Pairing the squares of a quadratic Hamiltonian

A particle in the plane has coordinates x, y and momenta p, q, with [x, p] = [y, q] = i. Find the lowest energy E₀ of H = (−y + p + q)² + q² + (3x + q)² + (3y)².

E₀ is rounded down, and the product state's energy is rounded up. Percentages come from the rounded numbers as printed.

Number the squared operators in order, with [Lⱼ, Lₖ] = icⱼₖ. Then Lⱼ² + Lₖ² ≥ |cⱼₖ|, the difference being (Lⱼ ± iLₖ)†(Lⱼ ± iLₖ). The pairings give
  c₁₂ = −1 and c₃₄ = −3: H ≥ 4
  c₁₃ = −3 − 1 = −4 and c₄₂ = 3: H ≥ 7
  c₁₄ = −3 and c₂₃ = 0: H ≥ 3

Rotating L₂, L₃ and L₄ keeps H, and turns the first pairing's bound into n·(e ± b) for any unit vector n, where e and b are the two columns above. A rotation of all four makes two pairs that commute with each other, so the best n is sharp. Here e + b = (−4, −1, −3) and e − b = (2, −7, −3), with squared lengths 26 and 62. So E₀ = √62 > 7.874.

With symmetrized products, H = 9x² + 6xq + 10y² − 2yp − 2yq + p² + 2pq + 3q². The best centred product state has √(9·1) + √(10·3 − 1²) = 3 + √29 < 8.386, which is 6.5% too high, while the best plain pairing, 7, is 11% too low.